The spectral gap from a supersymmetric partner

(a) On the line let W = 2x³ − (1/4)x|x| − x/4 and H₋ = −d²/dx² + W² − W′. Its gap Δ is the slowest relaxation rate of the diffusion dX = −2W(X)dt + √2·dB. Bound Δ.
(b) As in (a), with W = 2x³ − (1/4)x|x| − 2x.

Bounds are rounded outwards (lower ones down, upper ones up). Percentages come from the rounded numbers as printed.

(a) With Q = d/dx + W, H₋ = Q†Q annihilates the normalizable exp(−∫W). QQ† has the same spectrum without that zero, so Δ is the lowest level of H = QQ† = −d²/dx² + V, with V = W² + W′. V and its ground state are even, so only x > 0 is written. For x > 0, V = 4x⁶ − x⁵ − 15x⁴/16 + x³/8 + 97x²/16 − x/2 − 1/4.

The Bakry–Émery bound Δ ≥ inf 2W′ says nothing, as 2W′ = 12x² − x − 1/2 gets down to about −0.52.

For real w(x), integrating ‖ψ′ + wψ‖² by parts gives H = A†A + U, with A = d/dx + w and U = V + w′ − w² (w(0) = 0 leaves no boundary term). As A†A ≥ 0, Δ ≥ inf U, and a number lies under U if the difference can be written with no negative term.

With w = ax, U = 4x⁶ − x⁵ − 15x⁴/16 + x³/8 + (97/16 − a²)x² − x/2 + a − 1/4, and inf U is largest near a = 2.35. For w = 7x/3,
  w′ = 7/3 and w² = 49x²/9
  U = 4x⁶ − x⁵ − 15x⁴/16 + x³/8 + 89x²/144 − x/2 + 25/12
  U − 197/100 = (75/136)(x − 34/75)² + 4x²(x² − x/8 − 1/8)² + 5x²/1224 ≥ 0
so Δ ≥ 197/100 = 1.97.

With w = bx³ + ax, U = (4 − b²)x⁶ − x⁵ − (2ab + 15/16)x⁴ + x³/8 + (−a² + 3b + 97/16)x² − x/2 + a − 1/4, and inf U is largest near a = 2.43 and b = 0.570. For w = 3x³/5 + 121x/50,
  w′ = 9x²/5 + 121/50 and w² = 9x⁶/25 + 363x⁴/125 + 14641x²/2500
  U = 91x⁶/25 − x⁵ − 7683x⁴/2000 + x³/8 + 20061x²/10000 − x/2 + 217/100
  U − 213/100 = (x − 4/5)²[(x − 1/6)²(91x²/25 + 9x/2 + 9/4) + 1153x³/750 + 359x²/576] + 2917x⁴/40000 + 541x³/25000 ≥ 0
so Δ ≥ 213/100 = 2.13.

No orthogonality is needed for an upper bound on the partner. The state ψ = e^(−a²x²/2) has ⟨xⁿ⁺²⟩/⟨xⁿ⟩ = (n + 1)/(2a²) and ⟨x⟩ = 1/(√π·a), and kinetic energy a²/2. So ⟨H⟩ = a²/2 + 15/(2a⁶) − 2/(√π·a⁵) − 45/(64a⁴) + 1/(8√π·a³) + 97/(32a²) − 1/(2√π·a) − 1/4, which has a minimum near a = 1.72, and a = 5/3 gives Δ ≤ 25/18 + 2187/6250 − 486/(3125√π) − 729/8000 + 27/(1000√π) + 873/800 − 3/(10√π) − 1/4 < 2.248.

So 2.130 ≤ Δ ≤ 2.248, a gap of 5.3% of Δ itself. Numerically (uncertified) Δ ≈ 2.2081. On the same scale the lower bounds 1.970 and 2.130 miss it by 11% and 3.5%, and the upper by 1.8%.

(b) For x > 0, V = 4x⁶ − x⁵ − 127x⁴/16 + x³ + 10x² − x/2 − 2.

The Bakry–Émery bound Δ ≥ inf 2W′ says nothing, as 2W′ = 12x² − x − 4 gets down to about −4.0.

With w = bx² + ax, U = 4x⁶ − x⁵ − (b² + 127/16)x⁴ + (1 − 2ab)x³ + (10 − a²)x² + (2b − 1/2)x + a − 2, and inf U is largest near a = 2.68 and b = −0.531. For w = 27x/10 − 3x²/5,
  w′ = 27/10 − 6x/5 and w² = 9x⁴/25 − 81x³/25 + 729x²/100
  U = 4x⁶ − x⁵ − 3319x⁴/400 + 106x³/25 + 271x²/100 − 17x/10 + 7/10
  U − 23/50 = (x − 1/4)²[x(x − 7/8)²(4x + 8) + (289/100)(x − 281/272)² + 3659/25600] + (1/16)(x − 307/400)² + 59/40000 ≥ 0
so Δ ≥ 23/50 = 0.46.

The state ψ = e^(−a²x²/2) has ⟨xⁿ⁺²⟩/⟨xⁿ⟩ = (n + 1)/(2a²) and ⟨x⟩ = 1/(√π·a), and kinetic energy a²/2. So ⟨H⟩ = a²/2 + 15/(2a⁶) − 2/(√π·a⁵) − 381/(64a⁴) + 1/(√π·a³) + 5/a² − 1/(2√π·a) − 2, which has a minimum near a = 1.61, and a = 8/5 gives Δ ≤ 32/25 + 234375/524288 − 3125/(16384√π) − 238125/262144 + 125/(512√π) + 125/64 − 5/(16√π) − 2 < 0.626.

So 0.460 ≤ Δ ≤ 0.626, a gap of 27% of Δ itself. Numerically (uncertified) Δ ≈ 0.6155. On the same scale the lower bound misses it by 25%, and the upper by 1.7%.